Lowest energy at 4 flux quanta per cell in a hexagonal lattice with plane group p6

A spinless charge in the infinite plane has H = (−i∇ − A)² + V, with

V = −0.05 C₁ + 0.05 C₂
C₁ = cos x + cos y + cos(x − y)
C₂ = cos(3x − y) + cos(2x − 3y) + cos(x + 2y)

The coordinates are the phases bᵢ·r of the cell's reciprocal basis, so ∇² = ∂x² + ∂x∂y + ∂y², with energies in units of ħ²b₁²/2m. Reciprocal vectors G = (h, j) have integer entries, and |G|² = h² + hj + j². Lengths are in units of 1/b₁. The field B = curl A is uniform, and B times the cell's area is 2π × 4. Bound the bottom E₀ of the spectrum.

Bounds are rounded outwards (lower ones down, upper ones up) unless marked ≈, and the factors exp(−X/2) and √(1 − exp(−X)) below are rounded up. Percentages come from the printed numbers.

The cell's area is 4π²/√0.75, so B ≈ 0.551328895, and without V the Landau levels are (2n + 1)B. Term by term V ≥ −(0.05×3 + 0.05×3) = −0.3, and subdividing the cell proves V ≥ v = −0.156. Hence E₀ ≥ B + v ≥ 0.3953. By the diamagnetic inequality, E₀ is also at least its value with no field, which plane waves put above −0.0045. To mix the two, let K = (−i∇ − A)² ≥ B and write H = 0.9K + (0.1K + V). The bracket is at least the bottom of −0.1∇² + V, which plane waves put above −0.0459. So E₀ ≥ 0.9B − 0.0459 ≥ 0.4502, better than either.

Let P project on the lowest Landau level. It turns a wave exp(iG·r) into exp(−X/2) times a unitary, with X = |G|²/2B. These are the waves of V and V²:

wave | G² | sum of coefficients' sizes ≤ | X | exp(−X/2) ≤
C₁ | 1 | 3 | 0.907 | 0.636
C₂ | 7 | 3 | 6.35 | 0.042
C₄ = cos 2x + cos 2y + cos(2x − 2y) | 4 | 3 | 3.628 | 0.164
C₅ = cos(3x − 2y) + cos(2x + y) + cos(x − 3y) | 7 | 3 | 6.35 | 0.042
C₆ = cos 3x + cos 3y + cos(3x − 3y) | 9 | 3 | 8.16 | 0.017
C₇ = cos(4x − 2y) + cos(2x − 4y) + cos(2x + 2y) | 12 | 3 | 10.9 | 0.005
C₈ = cos(4x − y) + cos(3x − 4y) + cos(x + 3y) | 13 | 3 | 11.8 | 0.003
C₉ = cos(5x − 4y) + cos(4x + y) + cos(x − 5y) | 21 | 3 | 19.0 | 0.001
C₁₀ = cos(6x − 2y) + cos(4x − 6y) + cos(2x + 4y) | 28 | 3 | 25.4 | 0.001

So ‖PVP‖ ≤ 0.15×0.636 + 0.15×0.042 = 0.1017. Each wave leaks out of the level with amplitude √(1 − exp(−X)), so the squared coupling to higher levels is at most (0.15×0.773 + 0.15×1)² ≤ 0.0708. It's also at most ‖PV²P‖, and
V² = 0.0075 + 0.0025 C₁ + 0.0025 C₂ − 0.00125 C₄ − 0.0025 C₅ − 0.0025 C₆ − 0.0025 C₇ − 0.0025 C₈ + 0.0025 C₉ + 0.00125 C₁₀
makes that at most 0.0075 + 0.0075×0.636 + 0.0075×0.042 + 0.00375×0.164 + 0.0075×0.042 + 0.0075×0.017 + 0.0075×0.005 + 0.0075×0.003 + 0.0075×0.001 + 0.00375×0.001 ≤ 0.0138. The two blocks of H are at least B − 0.1017 ≥ 0.44962 and 3B + v ≥ 1.49798. The 2×2 matrix with that diagonal and squared coupling 0.0138 gives E₀ ≥ 0.4366, which is no improvement. From above, the level's Gaussian state damps each wave by exp(−X). Centred at (0, 0)π, where C₁ ≈ 3.00 and C₂ ≈ 3.00, it gives E₀ ≤ 0.4911.

The unitaries for (1, 0) and (0, 1) commute up to exp(±2πi × 1/4), so they reduce to 4×4 clock and shift matrices, times phases exp(iθ₁) and exp(iθ₂). Now let P keep N levels. At each θ, Ritz's method gives an upper bound. Any E < (2N + 1)B + v is a lower one if no eigenvalue falls below it on subtracting [PV²P − (PVP)²]/[(2N + 1)B + v − E] (Schur). The best state's energy is stationary in θ, so a grid of half-spacing δ misses it by at most ½Σ|V(G)|(|h| + |j|)²δ² ≈ 1.40δ², an allowance that the lower bounds include.

N | (2N + 1)B + v | E₀ ≥ | E₀ ≤ | width/(B − E₀) | allowance for θ | time
1 | 1.50 | 0.4825 | 0.4889 | 9.8% | 3.3×10⁻⁵ | 2.4 s
2 | 2.60 | 0.4849 | 0.4870 | 3.2% | 3.3×10⁻⁵ | 2.0 s
4 | 4.81 | 0.48583 | 0.48659 | 1.2% | 3.7×10⁻⁶ | 4.1 s
8 | 9.22 | 0.48609 | 0.48624 | 0.23% | 3.7×10⁻⁶ | 9.5 s
20 | 22.45 | 0.4861135 | 0.4861173 | 0.0058% | 3.7×10⁻⁶ | 28 s

So 0.4861135 ≤ E₀ ≤ 0.4861173, and the lattice lowers the energy by between 0.0652115 and 0.0652154. The lowest level's upper bound alone finds 96% of the proved 0.0652115. At other fields:

flux quanta | B | E₀ | B − E₀
0 | 0 | [−0.0045, −0.0044] | [0.0044, 0.0045]
2 | 0.27566 | [0.2361, 0.2364] | [0.0392, 0.0396]
4 | 0.551328895 | [0.4861135, 0.4861173] | [0.0652115, 0.0652154]
8 | 1.10266 | [1.0122, 1.0124] | [0.0902, 0.0905]